An off-centre donor in a flat parabolic dot

The confinement has ω_x = 1 and ω_y = 1. In effective atomic units and without spin, H = ½p² + ½(x − 1)² + ½y² − 1/r. Enclose E, the lowest level with even parity under y → −y, in the 2D continuum.

Bounds, including intermediate ones, are rounded outwards (lower ones down, upper ones up). Gaps and percentages come from the printed numbers.

Expanded, H = H₀ − 1/r with H₀ = ½p² + ½r² − x + 0.5. Its normal modes have Ω = 1 along x; Ω = 1 along y. So its spectrum in the sector starts at E₀ = 1.

Dropping the harmonic terms leaves the Coulomb level n = 1/2, so E ≥ −2. Giving 0.47p² to the attraction puts its level n = 1/2 at −2/0.94. Then H₀ − 0.47p² starts at 1·√0.06 ≥ 0.244. Together, E ≥ −1.884. From above, the trial function e^(−λr) with n, abs(m) = 1/2, 0 has ⟨H⟩ = 0.5λ² − 2λ + 0.5 + 0.75/λ², and λ = 2.2 gives E ≤ −1.325.

To prove E ≥ ε, show that H − ε has no negative eigenvalue. For a share t of the kinetic energy, write H − ε = [t(p² + λ²)/2 − 1/r] + W. The bracket is diagonal in the Sturmians, which are Coulomb functions with the common exponent λ and ⟨1/r⟩ = 1. Its entries are tλn − 1, with n = radial nodes + |m| + ½, so only the first few are negative. If W ≥ 0, then W ≥ WP(PWP)⁻¹PW for any projector P (Aronszajn), and with P on a few Sturmians that leaves a finite matrix. For one function φ, with w = ⟨s, Wφ⟩ on each Sturmian s, the determinant changes sign, so that one negative eigenvalue is lifted, if ⟨φ, Wφ⟩ + Σw²/(tλn − 1) < 0. Sturmians left out of a table have w = 0.

Take t = 0.64, λ = 2.5 and ε = −1.408. Then H₀ − 0.32p² starts at 1·√0.36 ≥ 0.60000. That is at least ε + tλ²/2 = 0.592, so W ≥ 0. For the single Sturmian φ with n, abs(m) = 1/2, 0,
  Wφ = [0.45/r − 1.217 + ½r² − x]φ.
The table has each operator's element between s and φ at λ = 1. By scaling, w is their sum with the weights −1.217/2.5 = −0.4868, 0.5/2.5³ = 0.032 and −1/2.5² = −0.16, plus 0.45 for s = φ.
s (n, abs(m)) | overlap | r² | x | w | tλn − 1 | w²/(tλn − 1)
1/2, 0 | 1/2 | 3/4 | 0 | 0.23060 | −0.2 | −0.26588
3/2, 0 | −1/2 | −9/4 | 0 | 0.17140 | 1.4 | 0.020984
3/2, 1 | 0 | 0 | 3/4 | −0.12000 | 1.4 | 0.010286
5/2, 0 | 0 | 9/4 | 0 | 0.072000 | 3 | 0.00173
5/2, 1 | 0 | 0 | −√3/4 | 0.069282 | 3 | 0.00160
7/2, 0 | 0 | −3/4 | 0 | −0.024000 | 4.6 | 1.25e-4
The last column and ⟨φ, Wφ⟩ = 0.23060 add up to −5.6e-4 < 0. That lifts the bracket's only negative entry, so E ≥ −1.408.

A mixture φ = Σ c·s does better, at t = 0.87, λ = 2 and ε = −1.39. Then H₀ − 0.435p² starts at 1·√0.13 ≥ 0.36055. That covers ε + tλ²/2 = 0.35. With ⟨X⟩ for ⟨s, Xφ⟩ at λ = 2,
  w = ⟨s, Wφ⟩ = 0.26·n·c − 0.11⟨1⟩ + 0.5⟨r²⟩ − ⟨x⟩.
s (n, abs(m)) | c | ⟨1⟩ | ⟨r²⟩ | ⟨x⟩ | w | tλn − 1 | w²/(tλn − 1)
1/2, 0 | 20 | 4.7500 | 1.5938 | 0.18750 | 2.6869 | −0.13 | −55.534
3/2, 0 | 1 | −4.25000 | −4.40625 | −0.562500 | −0.78313 | 1.61 | 0.381
3/2, 1 | 1 | 0.75000 | 0.93750 | 3.1875 | −2.4113 | 1.61 | 3.6114
5/2, 0 | 0 | −0.50000 | 3.6563 | 0.56250 | 1.3207 | 3.35 | 0.52067
5/2, 1 | 0 | −0.43301 | −1.6238 | −1.4073 | 0.64303 | 3.35 | 0.123
5/2, 2 | 0 | 0 | 0 | 0.54127 | −0.54127 | 3.35 | 0.0875
7/2, 0 | 0 | 0 | −0.46875 | −0.18750 | −0.046875 | 5.09 | 4.32e-4
7/2, 1 | 0 | 0 | 1.1482 | −0.30619 | 0.88029 | 5.09 | 0.152
7/2, 2 | 0 | 0 | 0 | −0.24206 | 0.24206 | 5.09 | 0.0115
9/2, 0 | 0 | 0 | −0.37500 | 0 | −0.18750 | 6.83 | 0.00515
9/2, 1 | 0 | 0 | −0.29646 | 0 | −0.14823 | 6.83 | 0.00322
Here Σ cw = 50.54 and the last column sums to −50.64. Their total is negative, so E ≥ −1.39.

Now P takes all Sturmians with n ≤ N. The upper bound is Rayleigh–Ritz's in the same shells, with its own λ, and both are checked in interval arithmetic.
N | functions | λ | t | lower | upper | gap/binding | seconds, given λ
1/2 | 1 | 2.4 | 0.68 | −1.402 | −1.325 | 0.032 | 0.01
3/2 | 3 | 1.9 | 0.92 | −1.3886 | −1.3815 | 0.0030 | 0.01
5/2 | 6 | 2.5 | 0.636 | −1.38722 | −1.38561 | 6.7e-4 | 0.02
9/2 | 15 | 3 | 0.4699 | −1.386611 | −1.386565 | 1.9e-5 | 0.02
13/2 | 28 | 3 | 0.4699 | −1.3865945 | −1.3865931 | 5.9e-7 | 0.03
The binding energy obeys 2.3865931 ≤ E₀ − E ≤ 2.3865945, and relative gaps use its lower end. The earlier lower bounds fall short of the best upper one by 26% (free atom), 21% (shared kinetic energy), 0.90% (one-function projection) and 0.14% (mixture). For a host like InAs (mass 0.023, permittivity 15) the energy unit is 2.78 meV, so this level lies about 6.63 meV below E₀.

Perturbation theory from −2 adds 0.6875 at first order, and −0.03882 (|m| = 0) and −21/256 (|m| = 1) at second order. Its total, −1.4334, is below the best lower bound by 2.0% of the binding energy.

Keeping only the lowest angular momenta, at N = 9/2 and the same λ, with t searched afresh:
max abs(m) | its weight in ψ at N = 13/2 (uncertified) | lower | upper
0 | 0.9818 | −1.398 | −1.336
1 | 0.0178 | −1.38671 | −1.3852
2 | 3.3e-4 | −1.386612 | −1.386532
3 | 7.0e-6 | −1.386612 | −1.386565

The best Ritz function's moments (uncertified), with the first trial's in brackets, are ⟨1/r⟩ ≈ 4.12 (4.40), ⟨x²⟩ ≈ 0.180 (0.155), ⟨y²⟩ ≈ 0.155 (0.155) and ⟨x⟩ ≈ 0.107 (0).

Varying the offset, which leaves E₀ the same:
offset | binding at least | at most
0.1 | 2.8314 | 2.8318
0.6 | 2.6737 | 2.6738
1 | 2.3865 | 2.3866
1.3 | 2.0800 | 2.0801

The sector's lowest level of H + gx is concave in g, and its slope is the mean ⟨x⟩. So the chords between lower bounds at ±g and E ≤ −1.3865931 enclose that mean.
g | lower at g | lower at −g | mean ≥ | ≤
0.3 | −1.3602133 | −1.4250971 | 0.087 | 0.129
0.03 | −1.3834558 | −1.3898535 | 0.1045 | 0.1087
0.003 | −1.3862753 | −1.3869157 | 0.1059 | 0.1076